The lowest Fᵉ level of four bosons on a centre of charge 4, by projecting the repulsion

Four identical spinless bosons of unit mass and charge −1 move around a fixed charge Z = 4. In the continuum and in atomic units, H = Σᵢ(pᵢ²/2 − 4/rᵢ) + Σᵢ<ⱼ 1/rᵢⱼ. The sector Fᵉ has L = 3 and even parity, with multiplets at E₁ ≤ E₂ ≤ …. Enclose E₁.

Bounds and ranges are rounded outwards (lower ends down, upper ends up), with the blocks' levels rounded down. The shares kept and each step's gap come from the printed numbers.

Without repulsion the orbitals lie at −8/n², and Fᵉ begins with 1s²2p4f at −18.5; 1s²2p5f at −18.32. So E₁ ≥ −18.5. As Z → ∞ the lowest level becomes 1s²2p4f. The hydrogenic Slater integrals of 1s²2p4f, in units of Z, are F⁰ = 5/8 for 1s²; F⁰ = 59/243, G¹ = 112/2187 for 1s2p; F⁰ = 122069/1953125, G³ = 704/48828125 for 1s4f; F⁰ = 14713/236196, F² = 4085/413343, G² = 4784/1594323, G⁴ = 1040/531441 for 2p4f.

For a projector P on pair functions, Cauchy–Schwarz gives 1/r₁₂ ≥ P(P r₁₂ P)⁻¹P (Bazley). With a single function this replaces ⟨1/r₁₂⟩ by 1/⟨r₁₂⟩. At Z = 4 the six pairs of 1s²2p4f Fᵉ are:
pair | number | ⟨1/r₁₂⟩ | ⟨r₁₂⟩ | share kept
1s² S | 1 | F⁰ = 2.500 | 0.5469 | 73%
1s2p P° | 2 | F⁰ + G¹/3 = 1.039 | 1.277 | 75%
1s4f F° | 2 | F⁰ + G³/7 = 0.2500 | 4.516 | 89%
2p4f Fᵉ | 1 | F⁰ − F²/5 − 3G²/35 + G⁴/21 = 0.2406 | 4.685 | 89%
Summed over pairs, that keeps 4.05 of a repulsion of 5.32.

Let P cover all pairs from 1s, 2p, 4f, so that a boson outside this set feels no repulsion. Lower all omitted orbitals of each l to the first of them, written for instance ≥3d (Fox). This comparison Hamiltonian splits into blocks. The inner block, with all four in the set, has nine states, starting at −14.443. The others have infinitely degenerate levels. Here are the lowest few, one for each symmetry of the core, which is named by its largest component:
1s² S + ≥3d, ≥3d: −14.165 − 8/9 − 8/9 ≥ −15.943
1s²4f F° + ≥3p: −14.223 − 8/9 ≥ −15.112
1s²2p P° + ≥5f: −14.600 − 8/25 ≥ −14.920
The first undercuts −14.443, so E₁ ≥ −15.943.

Next we add hydrogenic shells or compact orbitals r^(l+j) exp(−8r), j = 0, 1, …, whose one-boson levels are also replaced by lower bounds. Compact (1,1) means one s and one p in all. At each step E₁ lies above the lesser of the two block columns, and below full CI in the same orbitals, all verified in interval arithmetic. Gaps are relative to 4.325, the best CI energy's rise above −18.5, and times leave out the integrals and the other moves.
step | added | states | inner block's lowest level | lowest other block | CI | gap | seconds | other moves tried, and their gaps
1 | 1s, 2p, 4f | 9 | −14.443 | S + ≥3d, ≥3d at −15.943 | −13.182 | 64% | 0.09 | –
2 | 3p–4p, 3d–4d, 5f–6f | 1328 | −14.710 | P° + ≥7f at −14.849 | −14.006 | 19% | 0.3 | –
3 | compact (1,1) | 2078 | −14.403 | P° + ≥7f at −14.542 | −14.070 | 11% | 0.4 | 5d, 7f–8f, 5g: 18%
4 | compact (2,2,1) | 4482 | −14.277 | P° + ≥7f at −14.416 | −14.135 | 6.5% | 0.5 | 5d, 7f–8f, 5g: 9.2%
5 | 5d, 7f–8f, 5g | 17915 | −14.283 | P° + ≥9f at −14.350 | −14.145 | 4.7% | 2.3 | compact (3,3,2,1): 4.9%
6 | compact (3,3,2,1) | 37570 | −14.239 | P° + ≥9f at −14.306 | −14.167 | 3.2% | 5.1 | 9f–10f: 4.0%
7 | compact (5,4,3,2) | 73178 | −14.220 | P° + ≥9f at −14.287 | −14.175 | 2.6% | 11 | –
Step 2 moves the limiting block's ≥3d to ≥5d for two bosons, worth 8(1/9 − 1/25 + 1/9 − 1/25) = 1.14, and the bound, now set by P° + ≥7f, gains 1.094. Step 5 moves the limiting block's ≥7f to ≥9f, worth 8(1/49 − 1/81) = 0.0645, and the bound, now set by P° + ≥9f, gains 0.066. The block P° + ≥9f still limits the last step. Further shells weren't added, within the limits set on the ladder. Thus −14.287 ≤ E₁ ≤ −14.175, from step 7.

These diagnostics are uncertified, and use unrounded values. The last CI state's repulsion of 3.36 comes mainly from the pair symmetries below. The fourth column is the share that the projection misses in each step's own CI state. The last is how far the lowest inner level, whichever state that then is, falls if this symmetry's repulsion is dropped.
symmetry | pairs | repulsion | missed at steps 1–7 | fall
S | 1.00 | 2.20 | 27%, 26%, 6.3%, 2.8%, 2.8%, 1.9%, 1.5% | 2.31
P° | 2.00 | 0.962 | 25%, 2.9%, 2.1%, 1.4%, 1.4%, 0.88%, 0.59% | 1.50
F° | 2.00 | 0.133 | 11%, 0.59%, 0.59%, 0.60%, 0.031%, 0.032%, 0.032% | 0.273
Fᵉ | 1.00 | 0.0656 | 11%, 1.9%, 1.8%, 1.8%, 0.39%, 0.39%, 0.38% | 0.0930
In all 0.039 is missed, 85% of it in S pairs, against a last gap of 0.112 that includes a drop of 0.067 to the block P° + ≥9f. Traces aside, the CI state (in brackets, the inner block's) has 1.998 (1.998) s, 1.002 (1.001) p and 1.000 (1.000) f bosons, and in unscreened orbitals it includes 22% (23%) 1s²2p6f, 21% (19%) 1s²3p6f, 14% (15%) 1s²2p7f and 13% (12%) 1s²3p7f.

A core with L = 0 and even parity can't couple with a free boson to Fᵉ. The Fᵉ continuum starts at the lowest P° level of three bosons, which a separate calculation puts in [−14.15, −14.14]. So E₁ is bound by 0.02 to 0.15. With the inner block's next level in place of its lowest, the best step gives only E₂ ≥ −14.287, which proves no gap above E₁.

Beyond first order, Δ = E₁ + (37/32)Z² − 1.32989Z lies in [−1.107, −0.994]. Projection and CI at other charges give:
Z = 6 (1s, 2p–4p, 3d, 4f–8f + 14 compact): E₁ in [−34.749, −34.640], Δ in [−1.104, −0.994]
Z = 10 (1s, 2p–3p, 3d, 4f–6f + 25 compact): E₁ in [−103.467, −103.325], Δ in [−1.141, −0.998]